# Completing a square for each off-diagonal term: one C–Cl σ bond and one lone pair of vinyl chloride

Vinyl chloride (C₂H₃Cl, SMILES C=CCl, with its heavy atoms numbered from the left). Bond lengths in Å: C2–Cl 1.72. We keep 4 electrons in 3 atom-centred combinations of RHF/cc-pVDZ orbitals, and freeze the other 28. They are 1 = sp(C2→Cl), 2 = sp(Cl→C2), 3 = p(Cl).

H = Σ h_pq E_pq + ½ Σ (pq|rs) (E_pq E_rs − δ_qr E_ps), where E_pq = a†_p↑ a_q↑ + a†_p↓ a_q↓. It is defined by these rounded integrals, in units of 10 millihartree, with h_pq = h_qp and (pq|rs) = (qp|rs) = (rs|pq). Any others are zero.
h11 = −166, h22 = −206, h33 = −184, h12 = −44
(11|11) = 78, (11|22) = 45, (11|33) = 33, (22|22) = 66, (22|33) = 51, (33|33) = 53
(12|12) = 2, (23|23) = 5
(11|12) = 3, (22|12) = 4, (33|12) = 1

Proved bounds are rounded outwards, the gaps between them come from the printed numbers, and a number after “at most” is rounded up. Means, estimates and other approximate numbers below are rounded one at a time, so a list of them can miss its exact total in the last digit, and one that shows as zero may just be small. The bounds and gains that are used to compare choices come from unrounded coefficients, so a proof with rounded ones can differ from them. Choices that are combined are tuned again together, so their gains do not simply add.

The aim is to bound the lowest energy E with two up and two down electrons from below, by using the Cauchy–Schwarz inequality to trade every term that moves electrons for terms that only count them.

## A trial state

H is small enough to diagonalize numerically, so we use the ground state and its energy to choose a short trial state, allowing up to nine configurations and 30 determinants in all. For an upper bound, mix these configurations, where |↑↓2⟩ means a†_1↑ a†_2↓ a†_3↑ a†_3↓ acting on the vacuum, and so on:
φ1 = |↑↓2⟩ − |↓↑2⟩
φ2 = |022⟩
φ3 = |202⟩
The determinant |↑↓2⟩ has the energy −166 − 206 − 2·184 + 53 + 45 + 2·33 + 2·51 − 5 = −479. By the Slater–Condon rules, the lower triangle of ⟨φi|H + 479|φj⟩ is
φ1: 4
φ2: −76, 12
φ3: −78, 2, 42
Take ψ = 50 φ1 + 49 φ2 + 36 φ3. Then ⟨ψ|H + 479|ψ⟩ = −552900 and ⟨ψ|ψ⟩ = 8697, so E ≤ −479 − 552900/8697 ≤ −542.57.

## The terms to pay for

Write a1 = a_1↑ and b1 = a_1↓, x1 = a1†a1 and y1 = b1†b1 for their occupations, x1′ = 1 − x1, and so on. Let D be the part of H that is diagonal in these occupations. The ground state can be taken even or odd under reversing all spins. Then a term and its mirror image have the same mean, so we add their coefficients, and we average over each determinant and its mirror image. Measured from −479, D has the values
|↑↓2⟩ 0, |↑2↓⟩ 1, |022⟩ 12, |2↑↓⟩ 40, |202⟩ 42, |220⟩ 55

The amplitude of a single hop can depend on the other occupations. Wherever the hop can act, we can rewrite it by using x + x′ = 1 and the fixed numbers of electrons: the x′ add up to 1 and the y′ add up to 1. We choose the form whose pieces will be cheapest, which usually means factors that are rarely 1 in ψ:
a2†a1: −88 + 6 y1 + 8 y2 + 2 x3 + 2 y3 becomes −76 y1′ − 78 y2′ − 72 y3′

The rest of H is then Σ t (X + X†), with these terms.

| term | X | t | 2t ⟨X⟩ in ψ |
| --- | --- | --- | --- |
| 1 | a1†b2†b1a2 | 2 | 1.15 |
| 2 | a2†b2†b1a1 | 2 | 0.81 |
| 3 | a2†b3†b2a3 | 5 | 0.00 |
| 4 | a3†b3†b2a2 | 5 | 0.00 |
| 5 | y1′a2†a1 | −76 | −42.82 |
| 6 | y2′a2†a1 | −78 | −32.29 |
| 7 | y3′a2†a1 | −72 | 0.00 |

## Choosing how to factor each term

If X = ±A†B, and α and β are positive with αβ ≥ t², then
α A†A + β B†B + t (X + X†) = (αA ± tB)†(αA ± tB)/α + (β − t²/α) B†B ≥ 0.
So the term can be traded for −α A†A − β B†B, which is diagonal. In a state where these two have the means p and q, the best ratio is α/β = q/p, and the trade costs 2|t| √(pq). We want the factoring with the smallest pq, among those with at most two fermion operators in each factor. To estimate p and q, use ψ, adding 0.001 to the probability of every determinant, without normalizing again, so that none is free.

Term 1, a1†b2†b1a2:
(b2a1)†(b1a2): ⟨x1y2⟩ ≈ 0.2915 and ⟨x2y1⟩ ≈ 0.2915, which costs about 1.17
−(b1†a1)†(b2†a2): ⟨x1y1′⟩ ≈ 0.289 and ⟨x2y2′⟩ ≈ 0.289, which costs about 1.16
(a2†a1)†(b2†b1): ⟨x1x2′⟩ ≈ 0.439 and ⟨y1y2′⟩ ≈ 0.439, which costs about 1.76
(b1†b2)†(a1†a2): ⟨y1′y2⟩ ≈ 0.567 and ⟨x1′x2⟩ ≈ 0.567, which costs about 2.27
−(a2†b2)†(a1†b1): ⟨x2′y2⟩ ≈ 0.289 and ⟨x1′y1⟩ ≈ 0.289, which costs about 1.16
(a2†b1†)†(a1†b2†): ⟨x2′y1′⟩ ≈ 0.288 and ⟨x1′y2′⟩ ≈ 0.288, which costs about 1.15
Take (a2†b1†)†(a1†b2†).

Term 4, a3†b3†b2a2:
(b3a3)†(b2a2): ⟨x3y3⟩ ≈ 1.004 and ⟨x2y2⟩ ≈ 0.280, which costs about 5.30
−(b2†a3)†(b3†a2): ⟨x3y2′⟩ ≈ 0.438 and ⟨x2y3′⟩ ≈ 0.002, which costs about 0.30
(a2†a3)†(b3†b2): ⟨x2′x3⟩ ≈ 0.439 and ⟨y2y3′⟩ ≈ 0.003, which costs about 0.36
(b2†b3)†(a3†a2): ⟨y2′y3⟩ ≈ 0.439 and ⟨x2x3′⟩ ≈ 0.003, which costs about 0.36
−(a2†b3)†(a3†b2): ⟨x2′y3⟩ ≈ 0.438 and ⟨x3′y2⟩ ≈ 0.002, which costs about 0.30
(a2†b2†)†(a3†b3†): ⟨x2′y2′⟩ ≈ 0.150 and ⟨x3′y3′⟩ ≈ 0.001, which costs about 0.12
Take (a2†b2†)†(a3†b3†).

Term 5, y1′a2†a1:
(b1†a2)†(b1†a1): ⟨x2y1′⟩ ≈ 0.27807 and ⟨x1y1′⟩ ≈ 0.28946, which costs about 43.12
−(a1†b1†)†(a2†b1†): ⟨x1′y1′⟩ ≈ 0.27707 and ⟨x2′y1′⟩ ≈ 0.28846, which costs about 42.97
(y1′)†(a2†a1): ⟨y1′⟩ ≈ 0.5665 and ⟨x1x2′⟩ ≈ 0.4395, which costs about 75.84
(a1†a2)†(y1′): ⟨x1′x2⟩ ≈ 0.5665 and ⟨y1′⟩ ≈ 0.5665, which costs about 86.11
Take −(a1†b1†)†(a2†b1†).

Term 6, y2′a2†a1:
(b2†a2)†(b2†a1): ⟨x2y2′⟩ ≈ 0.2895 and ⟨x1y2′⟩ ≈ 0.1510, which costs about 32.62
−(a1†b2†)†(a2†b2†): ⟨x1′y2′⟩ ≈ 0.2885 and ⟨x2′y2′⟩ ≈ 0.1500, which costs about 32.45
(y2′)†(a2†a1): ⟨y2′⟩ ≈ 0.4395 and ⟨x1x2′⟩ ≈ 0.4395, which costs about 68.56
(a1†a2)†(y2′): ⟨x1′x2⟩ ≈ 0.5665 and ⟨y2′⟩ ≈ 0.4395, which costs about 77.84
Take −(a1†b2†)†(a2†b2†).

Term 7, y3′a2†a1:
(b3†a2)†(b3†a1): ⟨x2y3′⟩ ≈ 0.002 and ⟨x1y3′⟩ ≈ 0.002, which costs about 0.29
−(a1†b3†)†(a2†b3†): ⟨x1′y3′⟩ ≈ 0.001 and ⟨x2′y3′⟩ ≈ 0.001, which costs about 0.14
(y3′)†(a2†a1): ⟨y3′⟩ ≈ 0.003 and ⟨x1x2′⟩ ≈ 0.439, which costs about 5.23
(a1†a2)†(y3′): ⟨x1′x2⟩ ≈ 0.567 and ⟨y3′⟩ ≈ 0.003, which costs about 5.94
Take −(a1†b3†)†(a2†b3†).

## Balancing the squares

Factor the other terms by the same rule. The bound will be the lowest value of what is left of D, so no determinant may be lowered too far. Each proof is tuned with a small margin for rounding and a slight preference for small α and β, which can lower its bound a little. With the ratios that suit ψ, |202⟩ would be left at about −69.3. Shifting the ratios numerically, to make the lowest value as high as possible, gives these.

| term | t | X | α A†A | β B†B | slack in ψ |
| --- | --- | --- | --- | --- | --- |
| 1 | 2 | (a2†b1†)†(a1†b2†) | 2 x2′y1′ | 2 x1′y2′ | 2.30 |
| 2 | 2 | (a1†b1†)†(a2†b2†) | 1.51 x1′y1′ | 2.66 x2′y2′ | 1.62 |
| 3 | 5 | (a3†b2†)†(a2†b3†) | 5 x3′y2′ | 5 x2′y3′ | 0.00 |
| 4 | 5 | (a2†b2†)†(a3†b3†) | 0.21 x2′y2′ | 122 x3′y3′ | 0.03 |
| 5 | −76 | −(a1†b1†)†(a2†b1†) | 78 x1′y1′ | 74.06 x2′y1′ | 0.00 |
| 6 | −78 | −(a1†b2†)†(a2†b2†) | 57.4 x1′y2′ | 106 x2′y2′ | 0.01 |
| 7 | −72 | −(a1†b3†)†(a2†b3†) | 72 x1′y3′ | 72 x2′y3′ | 0.00 |

What is left of D is
|↑↓2⟩ −67.73, |↑2↓⟩ −35, |022⟩ −67.51, |2↑↓⟩ −1, |202⟩ −66.87, |220⟩ −67
Its lowest value gives E ≥ −479 − 67.73 = −546.73. That is at most 4.16 below the upper bound. The slacks in the table account for 3.96, and determinants that are left above the lowest for 0.19. Rounding accounts for the remaining 0.01.

## Looking for better squares

No ratios can do much better with these squares, because they can't rule out a mixture of determinants with about these probabilities, each including its mirror image, in which the terms lower the energy by as much as the squares allow:
|↑↓2⟩ 0.574, |022⟩ 0.272, |202⟩ 0.153, |220⟩ 0.00026
These are rounded, and any under 0.000001 are left out, so they may not add up to exactly 1.

A new square can help only if it rules that mixture out.
- Another factoring can help only if its pq is smaller for the mixture.
- Putting 1 = a†a + aa† between A† and B, for any spin orbital, gives factors with one more fermion operator, which lower fewer determinants.
- A square of two products lets its term lower the energy, whatever its sign in ψ. If the term doesn't really lower the energy, add a third product that cancels the other two on ψ. Its cross terms change other terms' coefficients.

For each term, we scan all the other factorings, and all the ways to insert 1 just once in its present factoring, to find which cost least for the mixture. We also scan the terms' factors for a third product that cancels well. The candidates are the most promising few of each kind, judged by their costs and by the terms' signs in ψ.

With the best unrounded ratios, the squares so far give about −546.53. Here are the candidates that the scan picks, with costs from the unrounded probabilities, and each with the rise from that when all the ratios are balanced again (computed, not proved).
1. Factor some of term 1 as −(b1†a1)†(b2†a2). Its cost for the mixture goes from 1.15 to 1.15. Rise: 0.00.
2. Square a2†b1† + a1†b2† + 2 a1†b1† for term 1. That term's full cost for the mixture is 1.15, and it contributes 1.15 in ψ. Rise: 2.27.
3. Factor some of term 2 as −(b1†a2)†(b2†a1). Its cost for the mixture goes from 0.82 to 0.82. Rise: 0.00.
4. Square a1†b1† + a2†b1† − 0.02 a1†b2† for term 5. That term's full cost for the mixture is 42.49, and it contributes −42.82 in ψ. Rise: 0.00.
5. Square a1†b2† + a2†b2† + 0.29 a1†b1† for term 6. That term's full cost for the mixture is 32.74, and it contributes −32.29 in ψ. Rise: 1.61.
We add them in turn, largest rise first, and keep up to four that each gain more than 0.03 plus 6% of the gap to the upper bound, both alone and on top of those already kept. If together they close less than 15% of that gap, we keep none.
Take candidates 2 and 5, for a bound of about −542.61.

We scan again, and try four candidates, but none raises the bound by as much as 0.01 (computed, not proved).

## The improved proof

With |A|² = A†A, subtract
12.3|a2†b1† + a1†b2† + 2 a1†b1†|², which takes 12.3 x2′y1′ + 12.3 x1′y2′ + 49.2 x1′y1′ from D
78|a1†b2† + a2†b2† + 0.29 a1†b1†|², which takes 78 x1′y2′ + 78 x2′y2′ + 6.5598 x1′y1′ from D
That leaves t = −10.3 for term 1, t = −20.62 for term 2, t = −4.18 for term 5 and t = 0 for term 6.

| term | t | X | α A†A | β B†B | slack in ψ |
| --- | --- | --- | --- | --- | --- |
| 1 | −10.3 | (a2†b1†)†(a1†b2†) | 10.3 x2′y1′ | 10.3 x1′y2′ | 0.00 |
| 2 | −20.62 | (a1†b1†)†(a2†b2†) | 15.58 x1′y1′ | 27.3 x2′y2′ | 0.00 |
| 3 | 5 | (a3†b2†)†(a2†b3†) | 5 x3′y2′ | 5 x2′y3′ | 0.00 |
| 4 | 5 | (a2†b2†)†(a3†b3†) | 0.22 x2′y2′ | 118 x3′y3′ | 0.03 |
| 5 | −4.18 | −(a1†b1†)†(a2†b1†) | 4.27 x1′y1′ | 4.1 x2′y1′ | 0.00 |
| 7 | −72 | −(a1†b3†)†(a2†b3†) | 72 x1′y3′ | 72 x2′y3′ | 0.00 |

What is left of D is
|↑↓2⟩ −63.65, |↑2↓⟩ −35, |022⟩ −63.6098, |2↑↓⟩ −1, |202⟩ −63.52, |220⟩ −63
Its lowest value gives E ≥ −479 − 63.65 = −542.65. That is at most 0.08 below the upper bound. The slacks in the table account for 0.03, the squares of three products for 0.01, and determinants that are left above the lowest for 0.03. Rounding accounts for the remaining 0.01.

## Result

So −542.65 ≤ E ≤ −542.57 is proved for this Hamiltonian. The window is 0.08 wide (about 0.80 millihartree), against the 63.57 by which the upper bound lies below the lowest determinant. Diagonalizing in floating point gives E ≈ −542.61, which isn't part of the proof.

# The same method for 4 electrons in 3 orbitals of the nitrate ion

The nitrate ion (NO₃⁻, SMILES O=[N+]([O-])[O-], with its heavy atoms numbered from the left). Bond lengths in Å: O1–N, N–O3, N–O4 1.24. We keep 4 electrons in 3 delocalized RHF/cc-pVDZ orbitals, named by their main parts, and freeze the other 28. Filled in the mean field: 1 = π(O1–N) + π(N–O3), 2 = π(O1–N) − π(N–O3). Empty: 3 = p(O1) − p(N) + p(O3) + p(O4).

H = Σ h_pq E_pq + ½ Σ (pq|rs) (E_pq E_rs − δ_qr E_ps), where E_pq = a†_p↑ a_q↑ + a†_p↓ a_q↓. It is defined by these rounded integrals, in units of 10 millihartree, with h_pq = h_qp and (pq|rs) = (qp|rs) = (rs|pq). Any others are zero.
h11 = −162, h22 = −145, h33 = −113
(11|11) = 47, (11|22) = 46, (11|33) = 47, (22|22) = 50, (22|33) = 41, (33|33) = 53
(12|12) = 18, (13|13) = 11, (23|23) = 9
(11|13) = −1, (22|13) = 7, (33|13) = −8
(12|23) = 12

The aim is to bound the lowest energy E with two up and two down electrons from below, by using the Cauchy–Schwarz inequality to trade every term that moves electrons for terms that only count them.

## A trial state

H is small enough to diagonalize numerically, so we use the ground state and its energy to choose a short trial state, allowing up to nine configurations and 30 determinants in all. For an upper bound, mix these configurations, where |↑2↓⟩ means a†_1↑ a†_2↑ a†_2↓ a†_3↓ acting on the vacuum, and so on:
φ1 = |220⟩
φ2 = |022⟩
φ3 = |202⟩
φ4 = |↑2↓⟩ − |↓2↑⟩
The determinant |220⟩ has the energy −2·162 − 2·145 + 47 + 50 + 4·46 − 2·18 = −369. By the Slater–Condon rules, the lower triangle of ⟨φi|H + 369|φj⟩ is
φ1: 0
φ2: 11, 102
φ3: 9, 18, 85
φ4: 2, −12, −24, 118
Take ψ = 20 φ1 − 2 φ2 − 2 φ3 − φ4. Then ⟨ψ|H + 369|ψ⟩ = −814 and ⟨ψ|ψ⟩ = 410, so E ≤ −369 − 814/410 ≤ −370.98.

## The terms to pay for

The ground state can be taken even or odd under reversing all spins. Then a term and its mirror image have the same mean, so we add their coefficients, and we average over each determinant and its mirror image. Measured from −369, D has the values
|220⟩ 0, |2↑↓⟩ 32, |↑2↓⟩ 48, |202⟩ 85, |↑↓2⟩ 91, |022⟩ 102

The amplitude of a single hop can depend on the other occupations. Wherever the hop can act, we can rewrite it by using x + x′ = 1 and the fixed numbers of electrons: the x′ add up to 1 and the y′ add up to 1. We choose the form whose pieces will be cheapest, which usually means factors that are rarely 1 in ψ:
a3†a1: −2 y1 − 10 x2 + 14 y2 − 16 y3 becomes −12 y1′ − 28 y2′ + 2 y3′

The rest of H is then Σ t (X + X†), with these terms.

| term | X | t | 2t ⟨X⟩ in ψ |
| --- | --- | --- | --- |
| 1 | a1†b2†b1a2 | 18 | 0.00 |
| 2 | a1†b3†b2a2 | 24 | −0.23 |
| 3 | a1†b3†b1a3 | 11 | 0.05 |
| 4 | a2†b2†b1a1 | 18 | 0.35 |
| 5 | a2†b3†b2a1 | 24 | 0.00 |
| 6 | a2†b3†b2a3 | 9 | 0.00 |
| 7 | a3†b3†b1a1 | 11 | −2.15 |
| 8 | a3†b3†b2a2 | 9 | −1.76 |
| 9 | y1′a3†a1 | −12 | −0.12 |
| 10 | y2′a3†a1 | −28 | 0.00 |
| 11 | y3′a3†a1 | 2 | −0.20 |

## Choosing how to factor each term

Term 2, a1†b3†b2a2:
(b3a1)†(b2a2): ⟨x1y3⟩ ≈ 0.0162 and ⟨x2y2⟩ ≈ 0.9942, which costs about 6.09
−(b2†a1)†(b3†a2): ⟨x1y2′⟩ ≈ 0.01176 and ⟨x2y3′⟩ ≈ 0.98005, which costs about 5.15
(a2†a1)†(b3†b2): ⟨x1x2′⟩ ≈ 0.01276 and ⟨y2y3′⟩ ≈ 0.98105, which costs about 5.37
(b2†b3)†(a1†a2): ⟨y2′y3⟩ ≈ 0.013 and ⟨x1′x2⟩ ≈ 0.015, which costs about 0.67
−(a2†b3)†(a1†b2): ⟨x2′y3⟩ ≈ 0.012 and ⟨x1′y2⟩ ≈ 0.014, which costs about 0.62
(a2†b2†)†(a1†b3†): ⟨x2′y2′⟩ ≈ 0.0108 and ⟨x1′y3′⟩ ≈ 0.0034, which costs about 0.29
Take (a2†b2†)†(a1†b3†).

Term 7, a3†b3†b1a1:
(b3a3)†(b1a1): ⟨x3y3⟩ ≈ 0.02351 and ⟨x1y1⟩ ≈ 0.98937, which costs about 3.36
−(b1†a3)†(b3†a1): ⟨x3y1′⟩ ≈ 0.0118 and ⟨x1y3′⟩ ≈ 0.9776, which costs about 2.36
(a1†a3)†(b3†b1): ⟨x1′x3⟩ ≈ 0.0152 and ⟨y1y3′⟩ ≈ 0.9810, which costs about 2.69
(b1†b3)†(a3†a1): ⟨y1′y3⟩ ≈ 0.0152 and ⟨x1x3′⟩ ≈ 0.9810, which costs about 2.69
−(a1†b3)†(a3†b1): ⟨x1′y3⟩ ≈ 0.0118 and ⟨x3′y1⟩ ≈ 0.9776, which costs about 2.36
(a1†b1†)†(a3†b3†): ⟨x1′y1′⟩ ≈ 0.010756 and ⟨x3′y3′⟩ ≈ 0.976610, which costs about 2.25
Take (a1†b1†)†(a3†b3†).

Term 8, a3†b3†b2a2:
(b3a3)†(b2a2): ⟨x3y3⟩ ≈ 0.0235 and ⟨x2y2⟩ ≈ 0.9942, which costs about 2.75
−(b2†a3)†(b3†a2): ⟨x3y2′⟩ ≈ 0.01176 and ⟨x2y3′⟩ ≈ 0.98005, which costs about 1.93
(a2†a3)†(b3†b2): ⟨x2′x3⟩ ≈ 0.01276 and ⟨y2y3′⟩ ≈ 0.98105, which costs about 2.01
(b2†b3)†(a3†a2): ⟨y2′y3⟩ ≈ 0.01276 and ⟨x2x3′⟩ ≈ 0.98105, which costs about 2.01
−(a2†b3)†(a3†b2): ⟨x2′y3⟩ ≈ 0.01176 and ⟨x3′y2⟩ ≈ 0.98005, which costs about 1.93
(a2†b2†)†(a3†b3†): ⟨x2′y2′⟩ ≈ 0.010756 and ⟨x3′y3′⟩ ≈ 0.976610, which costs about 1.84
Take (a2†b2†)†(a3†b3†).

Term 9, y1′a3†a1:
(b1†a3)†(b1†a1): ⟨x3y1′⟩ ≈ 0.012 and ⟨x1y1′⟩ ≈ 0.004, which costs about 0.17
−(a1†b1†)†(a3†b1†): ⟨x1′y1′⟩ ≈ 0.0108 and ⟨x3′y1′⟩ ≈ 0.0034, which costs about 0.15
(y1′)†(a3†a1): ⟨y1′⟩ ≈ 0.0152 and ⟨x1x3′⟩ ≈ 0.9810, which costs about 2.93
(a1†a3)†(y1′): ⟨x1′x3⟩ ≈ 0.015 and ⟨y1′⟩ ≈ 0.015, which costs about 0.36
Take −(a1†b1†)†(a3†b1†).

Term 10, y2′a3†a1:
(b2†a3)†(b2†a1): ⟨x3y2′⟩ ≈ 0.0118 and ⟨x1y2′⟩ ≈ 0.0118, which costs about 0.66
−(a1†b2†)†(a3†b2†): ⟨x1′y2′⟩ ≈ 0.001 and ⟨x3′y2′⟩ ≈ 0.001, which costs about 0.06
(y2′)†(a3†a1): ⟨y2′⟩ ≈ 0.012756 and ⟨x1x3′⟩ ≈ 0.981049, which costs about 6.26
(a1†a3)†(y2′): ⟨x1′x3⟩ ≈ 0.015 and ⟨y2′⟩ ≈ 0.013, which costs about 0.78
Take −(a1†b2†)†(a3†b2†).

## Balancing the squares

Factor the other terms by the same rule. With the ratios that suit ψ, |202⟩ would be left at about −32.3. Shifting the ratios numerically, to make the lowest value as high as possible, gives these.

| term | t | X | α A†A | β B†B | slack in ψ |
| --- | --- | --- | --- | --- | --- |
| 1 | 18 | (a2†b1†)†(a1†b2†) | 18 x2′y1′ | 18 x1′y2′ | 0.00 |
| 2 | 24 | (a2†b2†)†(a1†b3†) | 14.3 x2′y2′ | 40.3 x1′y3′ | 0.00 |
| 3 | 11 | (a3†b1†)†(a1†b3†) | 11 x3′y1′ | 11 x1′y3′ | 0.11 |
| 4 | 18 | (a1†b1†)†(a2†b2†) | 19.8 x1′y1′ | 16.37 x2′y2′ | 0.70 |
| 5 | 24 | (a1†b2†)†(a2†b3†) | 24 x1′y2′ | 24 x2′y3′ | 0.00 |
| 6 | 9 | (a3†b2†)†(a2†b3†) | 9 x3′y2′ | 9 x2′y3′ | 0.00 |
| 7 | 11 | (a1†b1†)†(a3†b3†) | 77.1 x1′y1′ | 1.57 x3′y3′ | 0.14 |
| 8 | 9 | (a2†b2†)†(a3†b3†) | 57.2 x2′y2′ | 1.42 x3′y3′ | 0.19 |
| 9 | −12 | −(a1†b1†)†(a3†b1†) | 7.87 x1′y1′ | 18.3 x3′y1′ | 0.00 |
| 10 | −28 | −(a1†b2†)†(a3†b2†) | 28 x1′y2′ | 28 x3′y2′ | 0.00 |
| 11 | 2 | −(a1†b3†)†(a3†b3†) | 21 x1′y3′ | 0.2 x3′y3′ | 0.05 |

What is left of D is
|220⟩ −3.19, |2↑↓⟩ −3, |↑2↓⟩ −2.8, |202⟩ −2.87, |↑↓2⟩ 47, |022⟩ −2.77
Its lowest value gives E ≥ −369 − 3.19 = −372.19. That is at most 1.21 below the upper bound. The slacks in the table account for 1.19, and determinants that are left above the lowest for 0.01. Rounding accounts for the remaining 0.01.

## Looking for better squares

No ratios can do much better with these squares, because they can't rule out a mixture of determinants with about these probabilities, each including its mirror image, in which the terms lower the energy by as much as the squares allow:
|220⟩ 0.942, |↑2↓⟩ 0.016, |202⟩ 0.023, |022⟩ 0.019
These are rounded, and any under 0.000001 are left out, so they may not add up to exactly 1.

With the best unrounded ratios, the squares so far give about −372.15. Here are the candidates that the scan picks, with costs from the unrounded probabilities, and each with the rise from that when all the ratios are balanced again (computed, not proved).
1. Factor some of term 1 as −(b1†a1)†(b2†a2). Its cost for the mixture goes from 0.00 to 0.00. Rise: 0.00.
2. Square a2†b2† + a1†b3† − 0.5 a1†b1† for term 2. That term's full cost for the mixture is 0.66, and it contributes −0.23 in ψ. Rise: 0.00.
3. Factor some of term 3 as −(b1†a1)†(b3†a3). Its cost for the mixture goes from 0.18 to 0.18. Rise: 0.00.
4. Square a3†b1† + a1†b3† + a1†b1† for term 3. That term's full cost for the mixture is 0.18, and it contributes 0.05 in ψ. Rise: 0.14.
5. Square a1†b1† + a2†b2† + 0.2 a3†b3† for term 4. That term's full cost for the mixture is 0.75, and it contributes 0.35 in ψ. Rise: 1.02.
Take candidate 5, for a bound of about −371.13.

What can't be ruled out now is a mixture of determinants with about these probabilities, each including its mirror image, in which the terms lower the energy by as much as the squares allow:
|220⟩ 0.971, |↑2↓⟩ 0.010, |202⟩ 0.010, |022⟩ 0.0089
These are rounded, and any under 0.000001 are left out, so they may not add up to exactly 1.

With the best unrounded ratios, the squares so far give about −371.13. Here are the candidates that the scan picks, with costs from the unrounded probabilities, and each with the rise from that when all the ratios are balanced again (computed, not proved).
1. Factor some of term 1 as −(b1†a1)†(b2†a2). Its cost for the mixture goes from 0.00 to 0.00. Rise: 0.00.
2. Square a2†b2† + a1†b3† − 0.5 a1†b1† for term 2. That term's full cost for the mixture is 0.35, and it contributes −0.23 in ψ. Rise: 0.00.
3. Factor some of term 3 as −(b1†a1)†(b3†a3). Its cost for the mixture goes from 0.11 to 0.11. Rise: 0.00.
4. Square a3†b1† + a1†b3† + a1†b1† for term 3. That term's full cost for the mixture is 0.11, and it contributes 0.05 in ψ. Rise: 0.09.
5. Square a1†b1† + a3†b1† + a1†b3† for term 9. That term's full cost for the mixture is 0.16, and it contributes −0.12 in ψ. Rise: 0.09.
Take candidate 4, for a bound of about −371.04.

We allow only two rounds, so we stop here.

## The improved proof

With |A|² = A†A, subtract
30.6|a1†b1† + a2†b2† + 0.2 a3†b3†|², which takes 30.6 x1′y1′ + 30.6 x2′y2′ + 1.224 x3′y3′ from D
6|a3†b1† + a1†b3† + a1†b1†|², which takes 6 x3′y1′ + 6 x1′y3′ + 6 x1′y1′ from D
That leaves t = 5 for term 3, t = −12.6 for term 4, t = 4.88 for term 7, t = 2.88 for term 8 and t = 0 for term 9.

| term | t | X | α A†A | β B†B | slack in ψ |
| --- | --- | --- | --- | --- | --- |
| 1 | 18 | (a2†b1†)†(a1†b2†) | 18 x2′y1′ | 18 x1′y2′ | 0.00 |
| 2 | 24 | (a2†b2†)†(a1†b3†) | 13.92 x2′y2′ | 41.4 x1′y3′ | 0.00 |
| 3 | 5 | (a3†b1†)†(a1†b3†) | 5 x3′y1′ | 5 x1′y3′ | 0.05 |
| 4 | −12.6 | (a1†b1†)†(a2†b2†) | 13.2 x1′y1′ | 12.03 x2′y2′ | 0.00 |
| 5 | 24 | (a1†b2†)†(a2†b3†) | 25 x1′y2′ | 23.04 x2′y3′ | 0.00 |
| 6 | 9 | (a3†b2†)†(a2†b3†) | 9 x3′y2′ | 9 x2′y3′ | 0.00 |
| 7 | 4.88 | (a1†b1†)†(a3†b3†) | 53 x1′y1′ | 0.45 x3′y3′ | 0.00 |
| 8 | 2.88 | (a2†b2†)†(a3†b3†) | 30 x2′y2′ | 0.28 x3′y3′ | 0.00 |
| 10 | −28 | −(a1†b2†)†(a3†b2†) | 29.1 x1′y2′ | 26.95 x3′y2′ | 0.00 |
| 11 | 2 | −(a1†b3†)†(a3†b3†) | 36 x1′y3′ | 0.12 x3′y3′ | 0.01 |

What is left of D is
|220⟩ −2.074, |2↑↓⟩ −1.995, |↑2↓⟩ −1.7, |202⟩ −1.55, |↑↓2⟩ 45.95, |022⟩ −0.8
Its lowest value gives E ≥ −369 − 2.074 = −371.074. That is at most 0.10 below the upper bound. The slacks in the table account for 0.06, the squares of three products for 0.00, and determinants that are left above the lowest for 0.02. Rounding accounts for the remaining 0.02.

## Result

So, rounding outwards, −371.08 ≤ E ≤ −370.98 is proved for this Hamiltonian. The window is 0.10 wide (about 1.0 millihartree), against the 1.98 by which the upper bound lies below the lowest determinant. Diagonalizing in floating point gives E ≈ −370.99, which isn't part of the proof.